Lowest level of a quantum-well structure with 200 meV barriers

In this cross-section the outer rectangles reach to infinity. The inner columns are 5, 6 and 6 nm wide, and the inner rows, from the top, 5, 5 and 5 nm high.

  1    2    3    4    5
  6   [7]  [8]  [9]  10
 11  [12]  13   14   15
[16] [17] [18] [19]  20
 21   22   23  [24]  25

Brackets mark the well material, with V = 0 and effective mass m = 0.1. Elsewhere V = 200 meV and m = 0.1. Bound the lowest level E of −∇·c∇ + V in the plane, where c = (38.1/m) meV·nm², and its binding energy below the continuum of the quantum wells. Where is the coarse lower bound's slack?

Bounds, including those on the binding energy, are rounded outwards (lower ones down, upper ones up). Gaps and binding energies come from the printed bounds.

In meV and nm, c = 381.0 throughout. Motion along any one column or row costs at least that line's one-dimensional lowest level ε.

line | well widths | ε ≥
column 1, 6, 11, 16, 21 | 5 nm | 59.9
column 2, 7, 12, 17, 22 | 15 nm | 11.8
column 3, 8, 13, 18, 23 | 5 nm and 5 nm | 58.3
column 4, 9, 14, 19, 24 | 5 nm and unbounded | 0
column 5, 10, 15, 20, 25 | no well | 200
row 1, 2, 3, 4, 5 | no well | 200
row 6, 7, 8, 9, 10 | 17 nm | 9.6
row 11, 12, 13, 14, 15 | 5 nm | 59.9
row 16, 17, 18, 19, 20 | unbounded | 0
row 21, 22, 23, 24, 25 | 6 nm | 47.6

The outermost lines put the continuum's edge between 47.646 and 47.647. With ε as the potential along the other axis, and c throughout, the adiabatic bound is E ≥ 33.2 by columns and 29.7 by rows. Hard walls around a 6 nm strip give E ≤ 381.0×π²/36 ≤ 104.5, too high to show binding.

Hersch's method gives each shared border its own number p, and adds p∫ψ² over that border to the energy on one side and −p∫ψ² on the other, which changes nothing in total. Each rectangle then separates into intervals with these Robin coefficients at their ends (c∂ψ/∂n + pψ = 0), and E is at least the lowest rectangle's level. The table gives each interval's two coefficients and its ground state, with rounded constants and coordinates measured within the rectangle, and adds up the exact levels, each rounded down.

rectangle | x ends: ground state | y ends: ground state | level ≥
1 | (open, −150): exp(0.394x) | (−190, open): exp(−0.499y) | 200 − 59.1 − 94.8 = 46.1
2 | (150, −5): sin(0.205x + 0.48) | (−255, open): exp(−0.669y) | 200 + 16.0 − 170.7 = 45.3
3 | (5, 85): cos(0.167x − 0.078) | (−250, open): exp(−0.656y) | 200 + 10.6 − 164.1 = 46.5
4 | (−85, 200): sinh(0.208(6−x) + 0.42) | (−230, open): exp(−0.604y) | 200 − 16.5 − 138.9 = 44.6
5 | (−200, open): exp(−0.525x) | (−135, open): exp(−0.354y) | 200 − 105.0 − 47.9 = 47.1
6 | (open, −250): exp(0.656x) | (−20, 190): sin(0.188(5−y) + 0.36) | 200 − 164.1 + 13.4 = 49.3
7 | (250, 50): sin(0.307x + 0.44) | (−40, 255): sin(0.147(5−y) + 0.22) | 35.9 + 8.2 = 44.1
8 | (−50, 75): sinh(0.115(6−x) + 0.67) | (130, 250): sin(0.364(5−y) + 0.51) | −5.1 + 50.3 = 45.2
9 | (−75, 255): sinh(0.168(6−x) + 0.26) | (180, 230): sin(0.380(5−y) + 0.56) | −10.8 + 55.1 = 44.3
10 | (−255, open): exp(−0.669x) | (−5, 135): sin(0.199(5−y) + 0.51) | 200 − 170.7 + 15.0 = 44.3
11 | (open, −185): exp(0.486x) | (−150, 20): cosh(0.404(5−y) + 0.13) | 200 − 89.9 − 62.4 = 47.7
12 | (185, 140): cos(0.351x − 0.95) | (−35, 40): sinh(0.0829(5−y) + 1.1) | 46.8 − 2.7 = 44.1
13 | (−140, −20): cosh(0.378(6−x) − 0.14) | (−185, −130): cosh(0.514(5−y) − 0.80) | 200 − 54.5 − 100.9 = 44.6
14 | (20, 180): sin(0.226(6−x) + 0.45) | (−255, −180): cosh(0.678(5−y) − 0.86) | 200 + 19.3 − 175.1 = 44.2
15 | (−180, open): exp(−0.472x) | (−160, 5): cosh(0.431(5−y) + 0.030) | 200 − 85.1 − 70.7 = 44.2
16 | (open, −55): exp(0.144x) | (235, 150): sin(0.370y + 0.54) | −8.0 + 52.0 = 44.0
17 | (55, 15): cos(0.179x − 0.68) | (255, 35): sin(0.293y + 0.41) | 12.2 + 32.6 = 44.8
18 | (−15, 0): cosh(0.0843(6−x)) | (140, 185): cos(0.351y − 0.81) | −2.8 + 46.8 = 44.0
19 | (0, 255): cos(0.211x) | (15, 255): sin(0.267(5−y) + 0.38) | 16.9 + 27.2 = 44.1
20 | (−255, open): exp(−0.669x) | (5, 160): sin(0.227(5−y) + 0.50) | 200 − 170.7 + 19.5 = 48.8
21 | (open, −45): exp(0.118x) | (open, −235): exp(0.617y) | 200 − 5.4 − 145.0 = 49.6
22 | (45, 80): cos(0.237x − 0.46) | (open, −255): exp(0.669y) | 200 + 21.4 − 170.7 = 50.7
23 | (−80, −195): cosh(0.517x − 0.43) | (open, −140): exp(0.367y) | 200 − 101.8 − 51.5 = 46.7
24 | (195, 240): sin(0.342(6−x) + 0.50) | (open, −15): exp(0.0394y) | 44.6 − 0.6 = 44.0
25 | (−240, open): exp(−0.630x) | (open, −5): exp(0.0131y) | 200 − 151.2 − 0.1 = 48.7

Hence E ≥ 44.0, set by rectangles 16, 18 and 24. Subdividing tightens this. Each row below uses the optimal p on its grid for the lower bound, and Rayleigh–Ritz with piecewise biquadratic functions for the upper one. Those end in exponential tails.

parts per inner side | per open side | numbers p | lower | upper | gap/binding | time
1 | 1 | 40 | 44.49 | 51.52 | 990% | 10 ms
2 | 2 | 180 | 46.34 | 47.56 | 172% | 30 ms
4 | 4 | 760 | 46.78 | 46.96 | 25% | 90 ms
8 | 8 | 3120 | 46.896 | 46.938 | 5.9% | 0.5 s
16 | 17 | 13284 | 46.925 | 46.936 | 1.5% | 2.7 s

It binds by 0.710 to 0.722 meV (the table divides by the first), where the adiabatic bound allows 14.5 and the certificate 3.7.

With undivided rectangles, the best p makes all 25 levels equal, and their Lagrange multipliers act as probabilities. On the best trial state the 25 inequalities have a total slack of 46.936 − 44.49 ≈ 2.4. The shares, uncertified, are:

rectangle | multiplier | trial probability | slack
24 | 34.8% | 38.4% | 8.4%
18 | 15.0% | 12.2% | 14.9%
17 | 12.6% | 11.9% | 4.5%
19 | 8.9% | 10.9% | 9.0%
12 | 10.1% | 8.4% | 2.5%
16 | 5.7% | 4.7% | 2.6%
23 | 2.5% | 2.8% | 40.1%
7 | 2.8% | 2.7% | 1.7%
13 | 1.8% | 1.8% | 7.1%
8 | 1.8% | 1.7% | 1.3%
25 | 1.4% | 1.6% | 0.2%
11 | 0.9% | 0.9% | 5.5%
22 | 0.4% | 0.5% | 1.3%
the other twelve together | 1.3% | 1.5% | 0.9%